Positive kernels for the spin-½ chain with Ising couplings 1/r², a transverse field and short-range Ising bonds

Each site n ∈ ℤ has a spin Sₙ of length ½ (ħ = 1), and

H = Σₙ Σᵣ J(r) SˣₙSˣₙ₊ᵣ + Σₙ [−0.75 Sᶻₙ − 0.5 SˣₙSˣₙ₊₁],

with J(r) = 1/r² for every r ≥ 1. Bound the ground-state energy per site, e, with no cut-off on the range.

Bounds are rounded outwards (lower ones down, upper ones up), and each term of a lower bound, such as the self-energy, is rounded down. Gaps and percentages come from the printed numbers.

For a block of ℓ adjacent spins with total spin T, let Q(ℓ) = (Tˣ)² ≥ 0. Summed over positions, it holds each pair at distance r < ℓ with weight 2(ℓ − r), and each (Sˣₙ)² with weight ℓ. Since J = 1, 1/4, 1/9, 1/16, 1/25, 1/36, … is convex, the numbers a(ℓ) = [J(ℓ − 1) − 2J(ℓ) + J(ℓ + 1)]/2 are positive: a(4) = 47/3600, a(5) = 37/7200, a(6) ≈ 0.00243, a(7) ≈ 0.00129, …. Per site, the sum of a(ℓ)Q(ℓ) over ℓ ≥ 4 is ½G(0) (Sˣₙ)² + Σᵣ G(r) SˣₙSˣₙ₊ᵣ, where G equals J for r ≥ 3 and continues inwards along a straight line, G(2) = 23/144, G(1) = 5/24 and G(0) = 37/144. G is called a positive kernel because this operator is nonnegative. Odd blocks have half-integer spin and Q ≥ 1/4, so it is even at least (1/4)[a(5) + a(7) + …] ≥ 0.0018.

Taking that operator out of H leaves J − G = 19/24 at r = 1 and 13/144 at r = 2, the short-range terms, and the self-energy −(37/288) (Sˣₙ)² = −37/1152. Apart from that constant, this is the sum of the translates of

K = (7/48) (Sˣ₁Sˣ₂ + Sˣ₂Sˣ₃) + (13/144) Sˣ₁Sˣ₃ − (1/4) (Sᶻ₁ + Sᶻ₂ + Sᶻ₃),

and so at least K's lowest level per site. The sectors of K begin at −0.38065 for even parity of the number of steps down from all spins up and −0.167 for odd. So e ≥ −0.3807 − 0.0322 + 0.0018 = −0.4111.

A matrix-product state of bond dimension 24, with blocks of over 49 spins bounded piecewise by Cauchy–Schwarz, gives e ≤ −0.3849. It has ⟨Q(4)⟩ = 0.77, ⟨Q(5)⟩ = 0.93, ⟨Q(6)⟩ = 1.09, ⟨Q(7)⟩ = 1.25 and ⟨Q(12)⟩ = 2.05. Its Σ a(ℓ)[⟨Q(ℓ)⟩ − min Q(ℓ)] over 4 ≤ ℓ ≤ 49 is 0.0217, which is 83% of the gap from −0.3849 down to −0.4111.

Using only blocks with ℓ ≥ 6 gives G(0), …, G(4) ≈ 0.1011, 0.0889, 0.0767, 0.0644, 0.0522, so J − G ≈ 0.9111, 0.1733, 0.0467, 0.0103. Sharing each remaining term unevenly among its copies on five spins gives

K = 0.04 Sˣ₁Sˣ₂ + 0.16555 Sˣ₂Sˣ₃ + 0.16555 Sˣ₃Sˣ₄ + 0.04 Sˣ₄Sˣ₅ + 0.06 Sˣ₁Sˣ₃ + 0.0533 Sˣ₂Sˣ₄ + 0.06 Sˣ₃Sˣ₅ + 0.02335 Sˣ₁Sˣ₄ + 0.02335 Sˣ₂Sˣ₅ + 0.0103 Sˣ₁Sˣ₅ − 0.01 Sᶻ₁ − 0.11 Sᶻ₂ − 0.51 Sᶻ₃ − 0.11 Sᶻ₄ − 0.01 Sᶻ₅.

The sectors of K begin at −0.382604 for even parity and −0.374 for odd. So e ≥ −0.3827 − 0.0127 (self-energy) + 0.0005 (odd blocks) − 0.0001 (rounding of the couplings) = −0.395.

Below, couplings that fit in a cluster are bounded by minimizing over density matrices with equal left and right marginals. The longer ones are each set to their least value, −0.25 J(r), or absorbed in a kernel that equals J at those distances. It is the straight line, or an optimized one that may hold any squares of weighted sums of 25 adjacent spins and reweight the odd blocks. A gap is the distance to −0.3849 as a fraction of |e| ≈ 0.3849.

spins | ΣJ beyond the cluster | bond by bond | gap | straight line | gap | optimized | gap | its time
3 | 0.39 | −0.492 | 28% | −0.411 | 6.8% | −0.406 | 5.5% | 0.1 s
4 | 0.28 | −0.461 | 20% | −0.399 | 3.7% | −0.397 | 3.1% | 0.1 s
5 | 0.22 | −0.444 | 15% | −0.3947 | 2.5% | −0.3926 | 2.0% | 0.1 s
6 | 0.18 | −0.433 | 12% | −0.3917 | 1.8% | −0.3904 | 1.4% | 0.2 s
7 | 0.15 | −0.426 | 11% | −0.3903 | 1.4% | −0.3891 | 1.1% | 1 s

Altogether −0.3891 ≤ e ≤ −0.3849. The lower bound comes from the table's optimized entry for seven spins, by a separate certificate that is not printed. On seven spins the optimized kernel leaves a gap of 0.0042, 9.8 times smaller than the 0.0411 from bounding far bonds one by one. The kernels there, and the uncertified means of SˣₙSˣₙ₊ᵣ, are:

r | J | straight-line G | optimized G | mean with the optimized G | in the trial state
0 | – | 0.054 | 0.036 | – | –
1 | 1.0 | 0.049 | 0.030 | −0.031 | −0.032
2 | 0.25 | 0.044 | 0.025 | −0.010 | −0.009
3 | 0.11 | 0.040 | 0.021 | −0.002 | −0.001
4 | 0.063 | 0.035 | 0.020 | −0.002 | −0.001
5 | 0.040 | 0.030 | 0.020 | −0.010 | −0.001
6 | 0.028 | 0.025 | 0.022 | −0.031 | −0.0003